Lowest energy at 3/2 flux quanta per cell in a rectangular lattice with plane group pm

A spinless charge in the infinite plane has H = (−i∇ − A)² + V, with

V = 0.05 C₁ − 0.05 C₂ + 0.05 C₃
C₁ = cos y
C₂ = cos x
C₃ = cos x sin y

The coordinates are the phases bᵢ·r of the cell's reciprocal basis, so ∇² = ∂x² + 0.5∂y², with energies in units of ħ²b₁²/2m. Reciprocal vectors G = (h, j) have integer entries, and |G|² = h² + 0.5j². Lengths are in units of 1/b₁. The field B = curl A is uniform, and B times the cell's area is 2π × 3/2. Bound the bottom E₀ of the spectrum.

Bounds are rounded outwards (lower ones down, upper ones up) unless marked ≈, and the factors exp(−X/2) and √(1 − exp(−X)) below are rounded up. Percentages come from the printed numbers.

The cell's area is 4π²/√0.5, so B ≈ 0.16880931, and without V the Landau levels are (2n + 1)B. Term by term V ≥ −(0.05×1 + 0.05×1 + 0.05×1) = −0.15, and subdividing the cell proves V ≥ v = −0.121. Hence E₀ ≥ B + v ≥ 0.0478. By the diamagnetic inequality, E₀ is also at least its value with no field, which plane waves put above −0.0042. To mix the two, let K = (−i∇ − A)² ≥ B and write H = 0.9K + (0.1K + V). The bracket is at least the bottom of −0.1∇² + V, which plane waves put above −0.0349. So E₀ ≥ 0.9B − 0.0349 ≥ 0.1170, better than either.

Let P project on the lowest Landau level. It turns a wave exp(iG·r) into exp(−X/2) times a unitary, with X = |G|²/2B. These are the waves of V and V²:

wave | G² | sum of coefficients' sizes ≤ | X | exp(−X/2) ≤
C₁ | 0.5 | 1 | 1.481 | 0.477
C₂ | 1 | 1 | 2.96 | 0.228
C₃ | 1.5 | 1 | 4.44 | 0.109
C₄ = sin y | 0.5 | 1 | 1.481 | 0.477
C₅ = cos x cos y | 1.5 | 1 | 4.44 | 0.109
C₆ = cos 2y | 2 | 1 | 5.92 | 0.052
C₇ = cos x sin 2y | 3 | 1 | 8.89 | 0.012
C₈ = cos 2x | 4 | 1 | 11.8 | 0.003
C₉ = cos 2x sin y | 4.5 | 1 | 13.3 | 0.002
C₁₀ = cos 2x cos 2y | 6 | 1 | 17.8 | 0.001

So ‖PVP‖ ≤ 0.05×0.477 + 0.05×0.228 + 0.05×0.109 = 0.0407. Each wave leaks out of the level with amplitude √(1 − exp(−X)), so the squared coupling to higher levels is at most (0.05×0.879 + 0.05×0.974 + 0.05×0.995)² ≤ 0.02028. It's also at most ‖PV²P‖, and
V² = 0.003125 − 0.0025 C₄ − 0.005 C₅ + 0.000625 C₆ + 0.0025 C₇ + 0.001875 C₈ − 0.0025 C₉ − 0.000625 C₁₀
makes that at most 0.003125 + 0.0025×0.477 + 0.005×0.109 + 0.000625×0.052 + 0.0025×0.012 + 0.001875×0.003 + 0.0025×0.002 + 0.000625×0.001 ≤ 0.00494. The two blocks of H are at least B − 0.0407 ≥ 0.12810 and 3B + v ≥ 0.38542. The 2×2 matrix with that diagonal and squared coupling 0.00494 gives E₀ ≥ 0.1101, which is no improvement. From above, the level's Gaussian state damps each wave by exp(−X). Centred at (0, 1)π, where C₁ ≈ −1.00, C₂ ≈ 1.00 and C₃ ≈ 0, it gives E₀ ≤ 0.1549.

The unitaries for (1, 0) and (0, 1) commute up to exp(±2πi × 2/3), so they reduce to 3×3 clock and shift matrices, times phases exp(iθ₁) and exp(iθ₂). Now let P keep N levels. At each θ, Ritz's method gives an upper bound. Any E < (2N + 1)B + v is a lower one if no eigenvalue falls below it on subtracting [PV²P − (PVP)²]/[(2N + 1)B + v − E] (Schur). The best state's energy is stationary in θ, so a grid of half-spacing δ misses it by at most ½Σ|V(G)|(|h| + |j|)²δ² ≈ 0.150δ², an allowance that the lower bounds include.

N | (2N + 1)B + v | E₀ ≥ | E₀ ≤ | width/(B − E₀) | allowance for θ | time
1 | 0.39 | 0.1328 | 0.1428 | 35% | 5.6×10⁻⁵ | 0.4 s
2 | 0.72 | 0.1384 | 0.1426 | 15% | 5.6×10⁻⁵ | 0.4 s
4 | 1.40 | 0.13995 | 0.14078 | 2.9% | 6.3×10⁻⁶ | 0.7 s
8 | 2.75 | 0.140158 | 0.140187 | 0.10% | 6.3×10⁻⁶ | 0.98 s
20 | 6.80 | 0.1401614 | 0.1401678 | 0.022% | 6.3×10⁻⁶ | 2.8 s

So 0.1401614 ≤ E₀ ≤ 0.1401678, and the lattice lowers the energy by between 0.0286415 and 0.0286480. The lowest level's upper bound alone finds 91% of the proved 0.0286415. At other fields:

flux quanta | B | E₀ | B − E₀
0 | 0 | [−0.0042, −0.0041] | [0.0041, 0.0042]
1 | 0.11254 | [0.0880, 0.0882] | [0.0243, 0.0246]
3/2 | 0.16880931 | [0.1401614, 0.1401678] | [0.0286415, 0.0286480]
4 | 0.45016 | [0.3985, 0.3986] | [0.0515, 0.0517]